Width of the first band of the optical superlattice 6 cos 2x + 6 cos 4x − 4 cos 6x + 8 cos 8x

An atom on the infinite line has H = −d²/dx² + V with V = 6 cos 2x + 6 cos 4x − 4 cos 6x + 8 cos 8x, of period π, in recoil units. Bound the width of band 1, counting the lowest as 1.

Bounds are rounded outwards (lower ones down, upper ones up). Percentages, and bounds on the width for this V, come from the printed numbers.

V is even, so by Floquet theory gap n lies between the levels aₙ and bₙ that grow out of cos nx and sin nx. Band 1 runs from a₀ to min(a₁, b₁), and bounding all three as below shows that these are a₀ and b₁. Subdividing the period proves V ≥ v = −15.9, against −24 from the amplitudes alone.

a₀ is the lowest level among 1, cos 2x, cos 4x, …, where
V × 1 = 6 cos 2x + 6 cos 4x − 4 cos 6x + 8 cos 8x
V cos 2x = 3 + 3 cos 2x + cos 4x + 7 cos 6x − 2 cos 8x + 4 cos 10x
V cos 4x = 3 + cos 2x + 4 cos 4x + 3 cos 6x + 3 cos 8x − 2 cos 10x + 4 cos 12x
V cos 6x = −2 + 7 cos 2x + 3 cos 4x + 3 cos 8x + 3 cos 10x − 2 cos 12x + 4 cos 14x
V cos 8x = 4 − 2 cos 2x + 3 cos 4x + 3 cos 6x + 3 cos 10x + 3 cos 12x − 2 cos 14x + 4 cos 16x
Twice the mean of f(H − E)g, for f and g up to cos 8x, is the matrix

  [−2E, 6, 6, −4, 8]
  [6, 7 − E, 1, 7, −2]
  [6, 1, 20 − E, 3, 3]
  [−4, 7, 3, 36 − E, 3]
  [8, −2, 3, 3, 64 − E]

At E = −3.921 its pivots in Gaussian elimination (exact in sign) are 7.84, 6.33, 17.3, 13.9 and −0.00490. As one is negative, min–max gives a₀ < −3.921. On the omitted waves H − E ≥ q² + v − E, where q ≥ 10 is the wave number. So the Schur complement is at least the matrix minus Σ uuᵀ/(q² + v − E), with u each wave's column of couplings. For the lower bound take E = −3.954:

omitted | u | denominator
cos 10x | (0, 4, −2, 3, 3) | 100 − 15.9 + 3.954 = 88.054
cos 12x | (0, 0, 4, −2, 3) | 144 − 15.9 + 3.954 = 132.054
cos 14x | (0, 0, 0, 4, −2) | 196 − 15.9 + 3.954 = 184.054
cos 16x | (0, 0, 0, 0, 4) | 256 − 15.9 + 3.954 = 244.054

The entries that change are
(2, 2): 10.954 − 16/88.054 ≈ 10.772293
(2, 3): 1 + 8/88.054 ≈ 1.090853
(2, 4): 7 − 12/88.054 ≈ 6.863720
(2, 5): −2 − 12/88.054 ≈ −2.136280
(3, 3): 23.954 − 4/88.054 − 16/132.054 ≈ 23.787411
(3, 4): 3 + 6/88.054 + 8/132.054 ≈ 3.128721
(3, 5): 3 + 6/88.054 − 12/132.054 ≈ 2.977268
(4, 4): 39.954 − 9/88.054 − 4/132.054 − 16/184.054 ≈ 39.734568
(4, 5): 3 − 9/88.054 + 6/132.054 + 8/184.054 ≈ 2.986691
(5, 5): 67.954 − 9/88.054 − 9/132.054 − 4/184.054 − 16/244.054 ≈ 67.696344

The pivots become 7.91, 6.22, 17.3, 14.1 and 0.0999. As none is negative, a₀ ≥ −3.954.

b₁ is the lowest level among sin x, sin 3x, sin 5x, …, where
V sin x = −3 sin x + 5 sin 5x − 6 sin 7x + 4 sin 9x
V sin 3x = 2 sin 3x − sin 5x + 3 sin 7x − 2 sin 9x + 4 sin 11x
V sin 5x = 5 sin x − sin 3x + 3 sin 7x + 3 sin 9x − 2 sin 11x + 4 sin 13x
V sin 7x = −6 sin x + 3 sin 3x + 3 sin 5x + 3 sin 9x + 3 sin 11x − 2 sin 13x + 4 sin 15x
V sin 9x = 4 sin x − 2 sin 3x + 3 sin 5x + 3 sin 7x + 3 sin 11x + 3 sin 13x − 2 sin 15x + 4 sin 17x
Up to sin 9x the matrix is

  [−2 − E, 0, 5, −6, 4]
  [0, 11 − E, −1, 3, −2]
  [5, −1, 25 − E, 3, 3]
  [−6, 3, 3, 49 − E, 3]
  [4, −2, 3, 3, 81 − E]

At E = −3.875 its pivots are 1.88, 14.9, 15.5, 9.24 and −0.340. As one is negative, b₁ < −3.875. For the lower bound take E = −3.887:

omitted | u | denominator
sin 11x | (0, 4, −2, 3, 3) | 121 − 15.9 + 3.887 = 108.987
sin 13x | (0, 0, 4, −2, 3) | 169 − 15.9 + 3.887 = 156.987
sin 15x | (0, 0, 0, 4, −2) | 225 − 15.9 + 3.887 = 212.987
sin 17x | (0, 0, 0, 0, 4) | 289 − 15.9 + 3.887 = 276.987

The entries that change are
(2, 2): 14.887 − 16/108.987 ≈ 14.74019
(2, 3): −1 + 8/108.987 ≈ −0.92660
(2, 4): 3 − 12/108.987 ≈ 2.88990
(2, 5): −2 − 12/108.987 ≈ −2.11010
(3, 3): 28.887 − 4/108.987 − 16/156.987 ≈ 28.74838
(3, 4): 3 + 6/108.987 + 8/156.987 ≈ 3.10601
(3, 5): 3 + 6/108.987 − 12/156.987 ≈ 2.97861
(4, 4): 52.887 − 9/108.987 − 4/156.987 − 16/212.987 ≈ 52.70382
(4, 5): 3 − 9/108.987 + 6/156.987 + 8/212.987 ≈ 2.99320
(5, 5): 84.887 − 9/108.987 − 9/156.987 − 4/212.987 − 16/276.987 ≈ 84.67055

The pivots become 1.89, 14.7, 15.4, 9.22 and 0.0436. As none is negative, b₁ ≥ −3.887.

So 0.034 ≤ b₁ − a₀ ≤ 0.079. With other numbers of waves in each sector:

waves | a₀ | b₁ | uncertainty/width | time
1 | [−14, 1] | [−7.0, −1.9] | 3.2×10⁴% | 2 ms
2 | [−5.9, −1.9] | [−5.1, −1.9] | 1.1×10⁴% | 3 ms
3 | [−4.6, −2.5] | [−4.3, −2.8] | 5715% | 2 ms
4 | [−4.10, −3.42] | [−3.93, −3.70] | 1445% | 2 ms
5 | [−3.954, −3.921] | [−3.887, −3.875] | 71% | 2 ms
6 | [−3.951, −3.936] | [−3.8868, −3.8771] | 39% | 2 ms
7 | [−3.9494, −3.9448] | [−3.8862, −3.8843] | 10% | 2 ms
8 | [−3.94905, −3.94850] | [−3.88603, −3.88592] | 1.0% | 2 ms
9 | [−3.9490110, −3.9490032] | [−3.8860195, −3.8860134] | 0.022% | 3 ms
10 | [−3.9490109, −3.9490051] | [−3.8860194, −3.8860165] | 0.014% | 3 ms
11 | [−3.94901067, −3.94900971] | [−3.88601931, −3.88601903] | 0.0020% | 2 ms
12 | [−3.94901064, −3.94901058] | [−3.88601930, −3.88601929] | 0.00011% | 3 ms

The width therefore lies in [0.06299128, 0.06299135], about 6.3% of the free value 1 − 0. Against b₁ ≈ −3.886019, the upper bound from five waves, −3.875687, is 0.010332 too high and the lower one, −3.886911, is 0.000892 too low. Using the smallest denominator throughout would leave it 0.006116 too low. Aronszajn's projection of V − v on the same waves leaves it 0.000485 too low.

A band's Wannier function is centred on x = 0 if its two edges have the same parity, and on π/2 otherwise (Kohn, Zak). Certified with up to 24 waves, and rounded outwards:

band | bottom | top | centre
1 | a₀ ≥ −3.950 | b₁ ≤ −3.886 | π/2
2 | a₁ ≥ −1.569 | b₂ ≤ −1.404 | π/2
3 | a₂ ≥ 7.553 | a₃ ≤ 9.209 | 0

Changing one amplitude:

amplitude of cos 8x | width of band 1
−8 | [0.110, 0.111]
0 | [0.0908, 0.0909]
4 | [0.0772, 0.0773]
8 | [0.0629, 0.0630]
16 | [0.0378, 0.0379]
24 | [0.0206, 0.0207]